A donor in a parabolic dot

The confinement has ω_x = 0.1, ω_y = 0.5 and ω_z = 2. In effective atomic units and without spin, H = ½p² + 0.005x² + 0.125y² + 2z² − 1/r. Enclose E, the lowest level with odd parity under x → −x, odd parity under y → −y and odd parity under z → −z, in the 3D continuum.

Bounds, including intermediate ones, are rounded outwards (lower ones down, upper ones up), and each ε up to which W ≥ 0 is proved is rounded down. Gaps and percentages come from the printed numbers.

Expanded, H = H₀ − 1/r with H₀ = ½p² + 0.005x² + 0.125y² + 2z². Its normal modes have Ω = 0.1 along x, with one quantum of 0.1 for the odd parity; Ω = 0.5 along y, with one quantum of 0.5 for the odd parity; Ω = 2 along z, with one quantum of 2 for the odd parity. So its spectrum in the sector starts at E₀ = 3.9.

Dropping the harmonic terms leaves the Coulomb level n = 4, so E ≥ −1/32. Giving 0.06p² to the attraction puts its level n = 4 at −0.03125/0.12. Then H₀ − 0.06p² starts at 3.9·√0.88 ≥ 3.6585. Together, E ≥ 3.3980. From above, the trial function r³ e^(−λr) with nℓ, abs(m) = 4f, 2 has ⟨H⟩ = 0.5λ² − 0.25λ + 15.975/λ², and λ = 2.4 gives E ≤ 5.0535.

To prove E ≥ ε, show that H − ε has no negative eigenvalue. For a share t of the kinetic energy, write H − ε = [t(p² + λ²)/2 − 1/r] + W. The bracket is diagonal in the Sturmians, which are Coulomb functions with the common exponent λ and ⟨1/r⟩ = 1. Its entries are tλn − 1, with n = radial nodes + ℓ + 1, so only the first few are negative. If W ≥ 0, then W ≥ WP(PWP)⁻¹PW for any projector P (Aronszajn), and with P on a few Sturmians that leaves a finite matrix. For one function φ, with w = ⟨s, Wφ⟩ on each Sturmian s, the determinant changes sign, so that one negative eigenvalue is lifted, if ⟨φ, Wφ⟩ + Σw²/(tλn − 1) < 0. Sturmians left out of a table have w = 0.

Take t = 0.088, λ = 2.5 and ε = 3.44. Then H₀ − 0.044p² starts at 3.9·√0.912 ≥ 3.7244. That is at least ε + tλ²/2 = 3.715, so W ≥ 0. For the single Sturmian φ with nℓ, abs(m) = 4f, 2,
  Wφ = [9.12/r − 6.565 + 0.005x² + 0.125y² + 2z²]φ.
The table has each operator's element between s and φ at λ = 1. By scaling, w is their sum with the weights −6.565/2.5 = −2.626, 0.005/2.5³ = 0.00032, 0.125/2.5³ = 0.008 and 2/2.5³ = 0.128, plus 9.12 for s = φ.
s (nℓ, abs(m)) | overlap | x² | y² | z² | w | tλn − 1 | w²/(tλn − 1)
4f, 2 | 4 | 30 | 30 | 30 | 2.706 | −0.12 | −61.02
5f, 2 | −√2 | −45√2/2 | −45√2/2 | −45√2/2 | −0.6240 | 0.1 | 3.894
6f, 2 | 0 | 15 | 15 | 15 | 2.045 | 0.32 | 13.07
6h, 4 | 0 | 6√15 | −6√15 | 0 | −0.1785 | 0.32 | 0.09957
6h, 2 | 0 | −6√5 | −6√5 | 12√5 | 3.323 | 0.32 | 34.51
7f, 2 | 0 | −√30/2 | −√30/2 | −√30/2 | −0.3733 | 0.54 | 0.2581
7h, 4 | 0 | −3√5 | 3√5 | 0 | 0.05152 | 0.54 | 0.0049
7h, 2 | 0 | √15 | √15 | −2√15 | −0.9593 | 0.54 | 1.704
The last column and ⟨φ, Wφ⟩ = 2.706 add up to −4.8 < 0. That lifts the bracket's only negative entry, so E ≥ 3.44.

Now P takes all Sturmians with n ≤ N. The upper bound is Rayleigh–Ritz's in the same shells, with its own λ, and both are checked in interval arithmetic.
N | functions | λ | t | lower | upper | gap/binding | seconds, given λ
4 | 1 | 2.7 | 0.078 | 3.46 | 5.1 | 5.3 | 0.01
5 | 2 | 2.2 | 0.095 | 3.48 | 4.9 | 4.6 | 0.01
6 | 5 | 2.9 | 0.063 | 3.499 | 4.15 | 2.1 | 0.01
8 | 14 | 2.9 | 0.06 | 3.528 | 3.84 | 1.0 | 0.01
10 | 30 | 2.5 | 0.068 | 3.546 | 3.72 | 0.57 | 0.01
13 | 70 | 3 | 0.051 | 3.569 | 3.650 | 0.26 | 0.03
17 | 168 | 4 | 0.032 | 3.581 | 3.606 | 0.081 | 0.09
23 | 440 | 4 | 0.0311 | 3.5898 | 3.5927 | 0.0094 | 1
The binding energy obeys 0.3073 ≤ E₀ − E ≤ 0.3102, and relative gaps use its lower end. The earlier lower bounds fall short of the best upper one by 1180% (free atom), 63% (shared kinetic energy) and 50% (one-function projection).

Keeping only the lowest angular momenta, at N = 17 and the same λ, with t searched afresh:
max ℓ | its weight in ψ at N = 23 (uncertified) | lower | upper
3 | 0.3992 | 3.44 | 4.8
5 | 0.3130 | 3.501 | 4.08
7 | 0.1647 | 3.538 | 3.82
9 | 0.0740 | 3.557 | 3.71
11 | 0.0306 | 3.571 | 3.648

At N = 17 and λ = 4, a small t leaves more Sturmians with tλn < 1, and a large t makes W ≥ 0 fail sooner:
t | 1/(tλ) | W ≥ 0 is proved up to ε = | lower
0.003 | 83.3 | 3.8701 | none found
0.008 | 31.3 | 3.8203 | none found
0.02 | 12.5 | 3.7008 | 3.41
0.032 | 7.81 | 3.5810 | 3.581
0.064 | 3.91 | 3.2611 | 3.261

The best Ritz function's moments (uncertified), with the first trial's in brackets, are ⟨1/r⟩ ≈ 0.347 (0.600), ⟨x²⟩ ≈ 7.79 (1.30), ⟨y²⟩ ≈ 2.79 (1.30) and ⟨z²⟩ ≈ 0.748 (1.30).

Other levels, bounded the same way:
sector | level | lower | upper | level − E ≥ | ≤
even in x, even in y, even in z | 1 | 0.21989 | 0.21990 | −3.37281 | −3.36990
even in x, even in y, odd in z | 1 | 2.58237 | 2.58242 | −1.01033 | −1.00738
odd in x, even in y, even in z | 1 | 0.98945 | 0.99008 | −2.60325 | −2.59972

Varying a factor on the confining frequencies:
factor | E₀ | binding at least | at most
0.3 | 1.17 | 0.18423 | 0.18483
0.7 | 2.73 | 0.2624 | 0.2659
1 | 3.9 | 0.3073 | 0.3102
1.4 | 5.46 | 0.352 | 0.364